Gap of an XYZ ferromagnet at its factorizing field on the stack of honeycomb layers

Spins ½ sit on the stack of honeycomb layers (each site has 3 in-plane bonds and 2 interlayer bonds). H sums a term h over the bonds: P + 3Q on in-plane bonds and 2P + 6Q on interlayer bonds, where P projects on 3|↑↑⟩ − 5|↓↓⟩ and Q on the singlet. Bound the least nonzero level Δ in the limit of large tori.

All bounds are rounded outwards (lower ones down, upper ones up). The percentage width comes from the printed bounds.

In Pauli matrices, h = 1 − (33/34)XX′ − (9/17)YY′ − (1/2)ZZ′ − (2/17)(Z + Z′) on in-plane bonds and h = 2 − (33/17)XX′ − (18/17)YY′ − ZZ′ − (4/17)(Z + Z′) on interlayer bonds. The two uniform products of |↑⟩ ± (√15/5)|↓⟩ have zero energy, and overlap by 1/4 per site.

Upper bounds. Call one ground state's spin 0 and the orthogonal spin 1. Then h on in-plane bonds gives 01 the energy 33/17 and 11 the energy 2/17, with amplitude −18/17 for 01 ↔ 10 and −√15/17 for 01 ↔ 11; h on interlayer bonds gives 01 the energy 66/17 and 11 the energy 4/17, with amplitude −36/17 for 01 ↔ 10 and −2√15/17 for 01 ↔ 11. Waves of a few flips become orthogonal to both ground states on large tori. One flip spread evenly over all sites costs 3 × 15/17 + 2 × 30/17 = 105/17. The normalized uniform waves of one flip, two on in-plane bonds and two on interlayer bonds have the matrix [[105/17,−3√10/17,−4√15/17], [−3√10/17,398/17,0], [−4√15/17,0,334/17]], whose lowest level gives Δ ≤ 6.10. Bloch waves of all configurations within 1, 2 moves of one flip (7, 41 per cell, 0.05 s) give 6.10, 6.08, and 99.1% of the best one's weight is on single flips. Allowing up to 4 moves gains nothing in the first 3 digits.

Lower bounds come from H² ≥ γH. In H², products of disjoint bonds are ≥ 0, and adjacent ones obey {h,h′} ≥ −c(h + h′), with c set by the worse parity sector of three spins:
in-plane then in-plane, on ↓↑↑, ↑↓↑, ↑↑↓, ↓↓↓: h + h′ = [[60,−51,0,−15], [−51,102,−51,0], [0,−51,60,−15], [−15,0,−15,50]]/34, {h,h′} = [[459,−1530,1413,−570], [−1530,2601,−1530,765], [1413,−1530,459,−570], [−570,765,−570,625]]/578, c = 159/170
in-plane then interlayer, on ↓↑↑, ↑↓↑, ↑↑↓, ↓↓↓: h + h′ = [[69,−51,0,−30], [−51,153,−102,0], [0,−102,111,−15], [−30,0,−15,75]]/34, {h,h′} = [[459,−1530,1413,−570], [−1530,2601,−1530,765], [1413,−1530,459,−570], [−570,765,−570,625]]/289, c = 1.334 ≤ 1.334
interlayer then interlayer, on ↓↑↑, ↑↓↑, ↑↑↓, ↓↓↓: h + h′ = [[60,−51,0,−15], [−51,102,−51,0], [0,−51,60,−15], [−15,0,−15,50]]/17, {h,h′} = [[918,−3060,2826,−1140], [−3060,5202,−3060,1530], [2826,−3060,918,−1140], [−1140,1530,−1140,1250]]/289, c = 159/85
Also h ≤ h² ≤ 3h on in-plane bonds and 2h ≤ h² ≤ 6h on interlayer bonds. So the weakest bonds, the interlayer ones, are left with γ = 2 − 6 × 1.334 − 2 × 159/85 ≈ −9.7, which proves nothing.

Knabe's argument squares the star of bonds at each site, which counts each adjacent pair once and each h² twice. The star of 5 has gap ≥ 1.465. Then the weakest bonds, the interlayer ones, are left with γ = 1.465 + 1.465 − 6 ≈ −3.1, which proves nothing.
The squares of bonds have gap ≥ 2.064 (a root of 289x³ − 6069x² + 29222x − 37008). Square each instead, correct the count of h², and pay c for the adjacent pairs left over. Then the weakest bonds, the interlayer ones, are left with γ = 3 × 2.064 − 12 − 2 × 159/85 ≈ −9.5, which proves nothing.

A semidefinite program instead splits H² − γH, sharing out its nearby products and each P and Q among clusters so that every cluster's operator is ≥ 0:
clusters added | shapes so far | unknown weights | Δ ≥ | seconds
three connected sites | 3 | 8 | fails (≈ −6.3) | 0.02
a site with its neighbours and all their mutual bonds | 4 | 15 | 1.04 | 0.07
loops of 4 and 6 sites | 6 | 27 | 2.95 | 0.1
all connected sets of 4 | 16 | 90 | 3.17 | 0.2
all connected sets of 5 | 46 | 449 | 4.41 | 1
two loops with a common bond, up to 7 sites | 48 | 477 | 5.36 | 1
Without the products of disjoint bonds, the last row would give 1.12.

So 5.36 ≤ Δ ≤ 6.08, a width of 12% of the upper bound.